Rydberg blockade on a 22-site patch of the honeycomb lattice, at detuning Δ = 1.5

22 atoms sit on a triangular grid of spacing 1 (dots are empty):
   .   1   .   .   .
 .   .   2   3   .
   4   5   .   6   .
 7   .   8   9   .
  10  11   .  12  13
14   .  15  16   .
  17  18   .  19   .
 .   .  20  21   .
   .  22   .   .   .
A radius of 2.3 blockades 86 pairs. No such pair may be doubly excited. In units of half the Rabi frequency, H = −Σ σˣᵢ − Δk on the allowed configurations, where k counts excited atoms and Δ = 1.5. Bound the lowest energy E₀.

Bounds, including those on Hψ/ψ, ⟨k⟩ and the cliques' levels, are rounded outwards (lower ones down, upper ones up). Widths come from the printed bounds.

Keeping the blockade only inside the cliques {1,2,3}, {4,5,7,8,10,11}, {6,9,12,13}, {14,17}, {15,16,18,19,20,21}, {22} enlarges the space, which can only lower the energy. Each clique is then a superatom whose drive grows as √size, with lowest level −(1.5 + √(2.25 + 4×6))/2 > −3.312, −(1.5 + √(2.25 + 4×4))/2 > −2.887, −(1.5 + √(2.25 + 4×3))/2 > −2.638, −(1.5 + √(2.25 + 4×2))/2 > −2.351 and −(1.5 + √(2.25 + 4×1))/2 = −2, so E₀ ≥ −2×3.312 − 2.887 − 2.638 − 2.351 − 2 = −16.5.

Off-diagonal elements are ≤ 0, so E₀ ≥ min Hψ/ψ for any ψ > 0 (Barta). The N(k) configurations with k excitations leave at most F(k) atoms free to be excited. Take ψ = 0.68ᵏ. Then Hψ/ψ (last column) is lowest for an excited set that leaves the most free:
k | N | such a set | its free atoms | F | −k/0.68 − 1.5k − 0.68F ≥
0 | 1 | {} | {1…22} | 22 | −14.96
1 | 22 | {1} | {6…22} | 17 | −14.54
2 | 145 | {1,6} | {7,10,11,14…22} | 12 | −14.11
3 | 340 | {1,6,7} | {15…22} | 8 | −14.36
4 | 266 | {1,6,19,22} | {7,10,11,14} | 4 | −14.61
5 | 44 | {1,6,7,15,22} | {} | 0 | −14.86
So this ψ gives E₀ ≥ −14.96. From above, ψ = 0.75ᵏ weights the rows by N×0.5625ᵏ ≈ 1, 12.4, 45.9, 60.5, 26.6, 2.48. The unrounded weights give ⟨k⟩ ≥ 2.717, so E₀ ≤ −(1.5 + 2/0.75)⟨k⟩ ≤ −11.32.

Now let ψ be any function of k. Barta gives E₀ ≥ −14.47 if every ratio r(k) = ψ(k+1)/ψ(k) has F(k)r(k) ≤ 14.47 − 1.5k − k/r(k−1). Rounding each down:
  r(0) = 14.47/22 → 0.657
  r(1) = (14.47 − 1.5 − 1/0.657)/17 → 0.673
  r(2) = (14.47 − 3 − 2/0.673)/12 → 0.708
  r(3) = (14.47 − 4.5 − 3/0.708)/8 → 0.716
  r(4) = (14.47 − 6 − 4/0.716)/4 → 0.72
and finally 14.47 − 7.5 − 5/0.72 ≈ 0.026 ≥ 0. This is a tridiagonal eigenproblem with squared off-diagonals (k+1)F(k) = 22, 34, 36, 32, 20. Rayleigh's upper bound replaces F(k) by its mean (k+1)N(k+1)/N(k), giving 22, 2²×145/22 ≈ 26.4, 3²×340/145 ≈ 21.1, 4²×266/340 ≈ 12.5, 5²×44/266 ≈ 4.14.

Or each excited atom brings its own factor:
atoms | neighbours | factor | true occupation ≈
1, 22 | 1: {2,3,4,5} | 1.01 | 0.41
13 | 13: {6,9,12,16,19} | 0.78 | 0.19
3, 21 | 3: {1,2,5,6,8,9} | 0.69 | 0.16
7, 14 | 7: {4,5,8,10,11,14} | 0.76 | 0.26
2, 20 | 2: {1,3,4,5,6,8,9} | 0.67 | 0.04
4, 17 | 4: {1,2,5,7,8,10,11} | 0.73 | 0.16
6, 19 | 6: {2,3,5,8,9,12,13} | 0.69 | 0.22
12 | 12: {6,8,9,11,13,15,16,19} | 0.78 | 0.09
10 | 10: {4,5,7,8,11,14,15,17,18} | 0.59 | 0.06
5, 18 | 5: {1,2,3,4,6…11} | 0.23 | 0.01
9, 16 | 9: {2,3,5,6,8,11,12,13,15,16} | 0.56 | 0.08
8, 15 | 8: {2…7,9,10,11,12,15,16} | 0.55 | 0.04
11 | 11: {4,5,7,8,9,10,12,14…18} | 0.49 | 0.02
Of the 818 configurations, none is worse than the first of these three:
  {5,13,18} excited, none free: −4.5 − 2/0.23 − 1/0.78 ≥ −14.478
  {5,12,18} excited, none free: −4.5 − 2/0.23 − 1/0.78 ≥ −14.478
  {3,4,13,18} excited, none free: −6 − 1/0.69 − 1/0.73 − 1/0.78 − 1/0.23 ≥ −14.450
So E₀ ≥ −14.478, against −14.96 with one factor.

Barta's and Rayleigh's bounds, each optimized separately, with parameters counted after symmetry and widths relative to the 4.5445 that driving provably gains below −7.5:
  ψ(k), from the two tridiagonal eigenvalues (5 parameters): [−14.4632, −11.4425], 66%
  a factor per excited atom (13 parameters, 0.1 s): [−14.4139, −11.8457], 57%
  × a function of k (17 parameters): [−13.4650, −11.8907], 35%
  × a factor per free atom (30 parameters, 0.2 s): [−12.4677, −12.0227], 9.8%
  × pair factors at distance 2 in the blockade graph (71 parameters, 1 s): [−12.3079, −12.0293], 6.1%
  eigenvector (all 818 configurations): [−12.0446, −12.0445]

Elsewhere ψ(k) gives [−4.41, −3.99] at Δ = −4, [−10.12, −8.12] at Δ = 0, [−16.21, −12.96] at Δ = 2 and [−101.00, −100.20] at Δ = 20. For large Δ the ends approach −5Δ − 20/Δ and −5Δ − 4.14/Δ.